The best order of 8 unequal ions in a linear harmonic trap

8 classical particles move on the x axis: 4 of kind A (charge q = 3, trap energy 1.5x²), 3 of kind B (charge q = 4, trap energy 2x²) and 1 of kind C (charge q = 6, trap energy 3x²). A pair at distance r adds qq′/r. Find the order in the ground state, and enclose its energy E₀.

Bounds, including the cost of other orders, are rounded outwards (lower ones down, upper ones up), and the closest rival's energy down and its slack up. Percentages come from the printed bounds.

Clusters first. Write each trap energy as kx²/2. The k total 30, so Lagrange's identity bounds the trap energy below by Σ_pairs kk′r²/60, and each pair can be minimized alone.
pair | number | energy | best r | minimum
AA | 6 | (3/20)r² + 9/r | 3.107 | 4.3447
AB | 12 | (1/5)r² + 12/r | 3.107 | 5.7929
AC | 4 | (3/10)r² + 18/r | 3.107 | 8.6894
BB | 3 | (4/15)r² + 16/r | 3.107 | 7.7239
BC | 3 | (2/5)r² + 24/r | 3.107 | 11.5859
So E₀ ≥ 188.27. The sum of a triple's three such pair energies has the minimum (certified as below) AAA 14.542 (×4), ABA 17.633 (×18), ACA 23.685 (×6), ABB 21.445 (×12), ACB 28.558 (×12), BBB 25.853 (×1), BCB 34.060 (×3). Each pair lies in 6 triples, and dividing the total by 6 gives E₀ ≥ 207.62. The 70 clusters of 4, divided by 15, give 223.16. The 56 clusters of 5, divided by 20, give 235.41.

In a fixed order each pair energy is convex in x′ − x, so it lies above its tangent at trial positions, a constant force qq′/r². The particles then decouple. With G the net force on one from the others, minimizing kx²/2 − Gx gives E ≥ E_trial − Σ (kx − G)²/(2k) for that whole order. Take AABBCBAA at −4.02, −2.88, −1.8, −0.71, 0.51, 1.78, 2.86, 4. For each later particle, a row gives the distance, the pair energy and the force on that particle.
A₁ | 1.14, 7.89474, 6.92521 | 2.22, 5.40541, 2.43487 | 3.31, 3.62538, 1.09528 | 4.53, 3.97351, 0.87715 | 5.8, 2.06897, 0.35672 | 6.88, 1.30814, 0.19014 | 8.02, 1.12219, 0.13992
A₂ | 1.08, 11.11111, 10.28807 | 2.17, 5.52995, 2.54837 | 3.39, 5.30973, 1.56629 | 4.66, 2.57511, 0.5526 | 5.74, 1.56794, 0.27316 | 6.88, 1.30814, 0.19014
B₃ | 1.09, 14.6789, 13.46688 | 2.31, 10.38961, 4.49767 | 3.58, 4.46927, 1.2484 | 4.66, 2.57511, 0.5526 | 5.8, 2.06897, 0.35672
B₄ | 1.22, 19.67213, 16.1247 | 2.49, 6.4257, 2.5806 | 3.57, 3.36134, 0.94155 | 4.71, 2.54777, 0.54093
C₅ | 1.27, 18.89764, 14.88003 | 2.35, 7.65957, 3.25939 | 3.49, 5.15759, 1.47782
B₆ | 1.08, 11.11111, 10.28807 | 2.22, 5.40541, 2.43487
A₇ | 1.14, 7.89474, 6.92521
particle | G | kx | slack
A₁ | −12.01929 | −12.06 | 0.00028
A₂ | −8.49342 | −8.64 | 0.0036
B₃ | −7.39933 | −7.2 | 0.0050
B₄ | −3.07725 | −2.84 | 0.0070
C₅ | 3.44857 | 3.06 | 0.013
B₆ | 6.89541 | 7.12 | 0.0063
A₇ | 8.5797 | 8.58 | 1.5×10⁻⁸
A₈ | 12.06561 | 12 | 0.00072
The rows' pair energies sum to 25.39834 + 27.40198 + 34.18186 + 32.00694 + 31.7148 + 16.51652 + 7.89474, and the trap adds 87.55690. The minimum for AABBCBAA is therefore in [262.636, 262.673].

trial for AABBCBAA | lower | upper | gap/E₀
equal spacing 1.1 from −3.85, matched to the equilibrium | 253 | 264 | 4.2%
equilibrium rounded to 0.1 | 261.6 | 262.8 | 0.46%
equilibrium rounded to 0.01 | 262.636 | 262.673 | 0.014%
equilibrium rounded to 0.001 | 262.669786 | 262.669855 | 2.6×10⁻⁵%
Measured from the final upper bound, the cluster bounds leave 28%, 21%, 15% and 10%.

The closest rival, AAABCBBA, taken at −4.04, −2.91, −1.94, −0.95, 0.28, 1.53, 2.7, 3.97, has the unbalanced forces 0.018, 0.14, −0.281, 0.262, −0.211, 0.13, −0.05, −0.049, so it can't go below its energy less its slack, 262.945 − 0.032 = 262.913. Certifying all 140 orders (up to reflection) at their equilibria, in interval arithmetic, took 0.3 s. The table has the lowest 14 and the highest two.
rank | order | spacings | E, at least
1 | AABBCBAA | 1.14, 1.07, 1.09, 1.23, 1.26, 1.08, 1.14 | 262.669848
2 | AAABCBBA | 1.13, 0.96, 1.00, 1.23, 1.25, 1.17, 1.27 | 262.944
3 | AABBCABA | 1.14, 1.07, 1.09, 1.22, 1.15, 1.06, 1.26 | 262.951
4 | AAACBBBA | 1.14, 0.98, 1.16, 1.22, 1.08, 1.16, 1.26 | 262.972
5 | AABCBABA | 1.14, 1.08, 1.26, 1.22, 0.99, 1.05, 1.26 | 262.999
6 | AABACBBA | 1.14, 1.07, 0.99, 1.12, 1.25, 1.17, 1.27 | 263.050
7 | AABBBCAA | 1.14, 1.07, 1.08, 1.06, 1.24, 1.26, 1.16 | 263.063
8 | AABCABBA | 1.14, 1.08, 1.26, 1.12, 0.98, 1.15, 1.26 | 263.096
9 | ABABCABA | 1.26, 1.05, 0.99, 1.22, 1.15, 1.06, 1.26 | 263.281
10 | AAABBCBA | 1.13, 0.96, 0.99, 1.05, 1.23, 1.35, 1.28 | 263.292
11 | ABACABBA | 1.26, 1.06, 1.15, 1.11, 0.98, 1.15, 1.26 | 263.381
12 | AACBBABA | 1.16, 1.26, 1.24, 1.05, 0.98, 1.04, 1.25 | 263.402
13 | ABAACBBA | 1.25, 1.04, 0.89, 1.11, 1.25, 1.17, 1.27 | 263.409
14 | AABBACBA | 1.14, 1.07, 1.08, 0.96, 1.12, 1.35, 1.28 | 263.428
139 | BBBAAAAC | 1.31, 1.11, 0.94, 0.83, 0.84, 0.89, 1.27 | 268.03
140 | BBAAAABC | 1.30, 1.00, 0.85, 0.83, 0.84, 0.97, 1.40 | 268.27
The first equilibrium's energy is at most 262.669849. So 262.669848 ≤ E₀ ≤ 262.669849, and the ground state is AABBCBAA. Any inequivalent order costs at least 0.27 more, about 0.10% of E₀.